Energy bounds for the spin-½ transverse-field Ising chain with silver-mean bonds

An infinite chain has spins Sₙ of length ½ (ħ = 1). A bond of type A adds −0.75 SˣₙSˣₙ₊₁ to H, and one of type B adds −SˣₙSˣₙ₊₁. Each site adds −0.75 Sᶻₙ. The letters are those of the infinite word that A → AAB, B → A generates. Bound the ground-state energy per site, e.

Bounds are rounded outwards (lower ones down, upper ones up). Gaps come from the printed bounds.

The word begins AABAABAAABAABAAABAABAABA. The letter counts transform by [[2, 1], [1, 0]], with leading eigenvalue 1 + √2, so A and B have frequencies √2/2 and (2 − √2)/2. Counting longer words in the substituted ones gives theirs likewise. Share each term equally among the windows of three spins that hold it. H is the sum of the windows' operators, so e is at least the mean of their lowest levels.

bonds | frequency | operator | lowest level
AA | −1 + √2 | −0.375 Sˣ₁Sˣ₂ − 0.375 Sˣ₂Sˣ₃ − 0.25 Sᶻ₁ − 0.25 Sᶻ₂ − 0.25 Sᶻ₃ | −0.4100
AB | (2 − √2)/2 | −0.375 Sˣ₁Sˣ₂ − 0.5 Sˣ₂Sˣ₃ − 0.25 Sᶻ₁ − 0.25 Sᶻ₂ − 0.25 Sᶻ₃ | −0.4232
BA | (2 − √2)/2 | −0.5 Sˣ₁Sˣ₂ − 0.375 Sˣ₂Sˣ₃ − 0.25 Sᶻ₁ − 0.25 Sᶻ₂ − 0.25 Sᶻ₃ | −0.4232

So e ≥ −0.4178.

On four spins equal shares give −0.4136. Shares may depend on the word, if they still add up along the chain. These optimized and rounded ones do better:

bonds | frequency | operator | lowest level
AAA | (−4 + 3√2)/2 | −0.18 Sˣ₁Sˣ₂ − 0.38 Sˣ₂Sˣ₃ − 0.19 Sˣ₃Sˣ₄ − 0.02 Sᶻ₁ − 0.36 Sᶻ₂ − 0.36 Sᶻ₃ − 0.01 Sᶻ₄ | −0.4005
AAB | (2 − √2)/2 | −0.18 Sˣ₁Sˣ₂ − 0.36 Sˣ₂Sˣ₃ − 0.26 Sˣ₃Sˣ₄ − 0.02 Sᶻ₁ − 0.36 Sᶻ₂ − 0.34 Sᶻ₃ − 0.05 Sᶻ₄ | −0.4140
ABA | (2 − √2)/2 | −0.2 Sˣ₁Sˣ₂ − 0.48 Sˣ₂Sˣ₃ − 0.19 Sˣ₃Sˣ₄ − 0.02 Sᶻ₁ − 0.36 Sᶻ₂ − 0.36 Sᶻ₃ − 0.03 Sᶻ₄ | −0.4193
BAA | (2 − √2)/2 | −0.26 Sˣ₁Sˣ₂ − 0.38 Sˣ₂Sˣ₃ − 0.19 Sˣ₃Sˣ₄ − 0.04 Sᶻ₁ − 0.32 Sᶻ₂ − 0.34 Sᶻ₃ − 0.01 Sᶻ₄ | −0.3892

So e ≥ −0.4067.

From above, cut the chain into blocks in symmetrized ground states, so that cut bonds average to zero. For example, open blocks have ground energies −0.773 for A, −0.791 for B, −1.571 for AAA, −1.589 for AAB and −1.589 for ABA. Optimized cuts give e ≤ −0.389 for blocks of up to 2 spins, −0.3971 for 4, −0.3998 for 6, −0.4008 for 8, −0.4017 for 10, −0.4021 for 12 and −0.4024 for 14. With up to six, the main blocks are ABAAB (26% of the spins), BAABA (26%) and BAAAB (18%). After 8 substitutions A and B become blocks of 1393 and 577 spins that tile the chain with the frequencies of A and B. On them, matrix-product states of bond dimension 16 have energies of at most −563.14 and −233.22, so the mean energy over the mean length gives e ≤ −0.40425.

In the optimized lower bounds below, each window may pass to the next any operator on their common spins, which can beat the shares printed above. A gap is the distance to −0.40425, as a fraction of |e| ≈ 0.40425.

spins | words | equal shares | gap | optimized | gap | time
3 | 3 | −0.4178 | 3.4% | −0.4109 | 1.6% | 0.1 s
4 | 4 | −0.4136 | 2.3% | −0.4065 | 0.56% | 0.2 s
5 | 5 | −0.4114 | 1.8% | −0.40508 | 0.21% | 0.3 s
6 | 6 | −0.4100 | 1.4% | −0.40462 | 0.092% | 1 s

Hence −0.40462 ≤ e ≤ −0.40425. The lower bound comes from the optimized windows of six spins in this table, by a separate certificate that is not printed.